A rotor, row by row in Fourier space

(a) A particle on a ring has H = (p − 1/4)² + V on 2π-periodic functions, with p = −i d/dθ and V = −2 cos θ − 2 cos 3θ. Enclose its lowest energy E₀.
(b) As in (a), with H = (p − 1/3)² + V.

Bounds are rounded outwards (lower ones down, upper ones up). Gaps and percentages come from the rounded numbers as printed.

(a) On e^(inθ), H has the diagonal dₙ = (n − 1/4)², with −1 at distance 1 and −1 at distance 3. For weights wₙ > 0, 2|ab| ≤ ta² + b²/t with t = wₘ/wₙ on each link shows that H ≥ E if (dₙ − E)wₙ ≥ Σ|Hₙₘ|wₘ, summed over m ≠ n, in every row. Start from w = 1 and raise the weights to the least integers that work.

For E = −2 the weights are 2, 3, 5, 4, 2 at n = −2, …, 2:
  n = −2: (113/16)·2 = 113/8 ≥ (1 + 3) + (1 + 4) = 9
  n = −1: (57/16)·3 = 171/16 ≥ (2 + 5) + (1 + 2) = 10
  n = 0: (33/16)·5 = 165/16 ≥ (3 + 4) + (1 + 1) = 9
  n = 1: (41/16)·4 = 41/4 ≥ (5 + 2) + (2 + 1) = 10
  n = 2: (81/16)·2 = 81/8 ≥ (4 + 1) + (3 + 1) = 9
Further out w = 1, the left side is at least 153/16 and the right at most 9. So E₀ ≥ −2.

For E = −19/12 the weights are 3, 6, 13, 24, 19, 8, 4, 2 at n = −3, …, 4:
  n = −3: (583/48)·3 = 583/16 ≥ (1 + 6) + (1 + 24) = 32
  n = −2: (319/48)·6 = 319/8 ≥ (3 + 13) + (1 + 19) = 36
  n = −1: (151/48)·13 = 1963/48 ≥ (6 + 24) + (1 + 8) = 39
  n = 0: (79/48)·24 = 79/2 ≥ (13 + 19) + (3 + 4) = 39
  n = 1: (103/48)·19 = 1957/48 ≥ (24 + 8) + (6 + 2) = 40
  n = 2: (223/48)·8 = 223/6 ≥ (19 + 4) + (13 + 1) = 37
  n = 3: (439/48)·4 = 439/12 ≥ (8 + 2) + (24 + 1) = 35
  n = 4: (751/48)·2 = 751/24 ≥ (4 + 1) + (19 + 1) = 25
Further out w = 1, the left side is at least 943/48 and the right at most 18. So E₀ ≥ −19/12 > −1.584.

The amplitudes 1, 3, 7, 13, 10, 4, 2, 1 from n = −3 give E₀ ≤ [169/16 + 729/16 + 1225/16 + 169/16 + 225/4 + 49 + 121/4 + 225/16 − 2(3 + 21 + 91 + 130 + 40 + 8 + 2) − 2(13 + 30 + 28 + 26 + 10)]/(1 + 9 + 49 + 169 + 100 + 16 + 4 + 1) = −8179/5584 < −1.464.

So −1.584 ≤ E₀ ≤ −1.464, a gap of 4.8% of the zero-point energy (2.51). Numerically (uncertified) E₀ ≈ −1.4876. On the same scale the lower bounds −2.000 and −1.584 miss it by 20% and 3.8%, and the upper by 0.94%.

(b) On e^(inθ), H has the diagonal dₙ = (n − 1/3)², with −1 at distance 1 and −1 at distance 3.

For E = −2 the weights are 2, 4, 6, 5, 3, 2 at n = −2, …, 3:
  n = −2: (67/9)·2 = 134/9 ≥ (1 + 4) + (1 + 5) = 11
  n = −1: (34/9)·4 = 136/9 ≥ (2 + 6) + (1 + 3) = 12
  n = 0: (19/9)·6 = 38/3 ≥ (4 + 5) + (1 + 2) = 12
  n = 1: (22/9)·5 = 110/9 ≥ (6 + 3) + (2 + 1) = 12
  n = 2: (43/9)·3 = 43/3 ≥ (5 + 2) + (4 + 1) = 12
  n = 3: (82/9)·2 = 164/9 ≥ (3 + 1) + (6 + 1) = 11
Further out w = 1, the left side is at least 118/9 and the right at most 10. So E₀ ≥ −2.

For E = −19/12 the weights are 3, 6, 13, 26, 22, 10, 5, 2 at n = −3, …, 4:
  n = −3: (457/36)·3 = 457/12 ≥ (1 + 6) + (1 + 26) = 34
  n = −2: (253/36)·6 = 253/6 ≥ (3 + 13) + (1 + 22) = 39
  n = −1: (121/36)·13 = 1573/36 ≥ (6 + 26) + (1 + 10) = 43
  n = 0: (61/36)·26 = 793/18 ≥ (13 + 22) + (3 + 5) = 43
  n = 1: (73/36)·22 = 803/18 ≥ (26 + 10) + (6 + 2) = 44
  n = 2: (157/36)·10 = 785/18 ≥ (22 + 5) + (13 + 1) = 41
  n = 3: (313/36)·5 = 1565/36 ≥ (10 + 2) + (26 + 1) = 39
  n = 4: (541/36)·2 = 541/18 ≥ (5 + 1) + (22 + 1) = 29
Further out w = 1, the left side is at least 733/36 and the right at most 18. So E₀ ≥ −19/12 > −1.584.

The amplitudes 1, 2, 5, 11, 9, 4, 2, 1 from n = −3 give E₀ ≤ [100/9 + 196/9 + 400/9 + 121/9 + 36 + 400/9 + 256/9 + 121/9 − 2(2 + 10 + 55 + 99 + 36 + 8 + 2) − 2(11 + 18 + 20 + 22 + 9)]/(1 + 4 + 25 + 121 + 81 + 16 + 4 + 1) = −3338/2277 < −1.465.

So −1.584 ≤ E₀ ≤ −1.465, a gap of 4.7% of the zero-point energy (2.51). Numerically (uncertified) E₀ ≈ −1.4870. On the same scale the lower bounds −2.000 and −1.584 miss it by 20% and 3.9%, and the upper by 0.88%.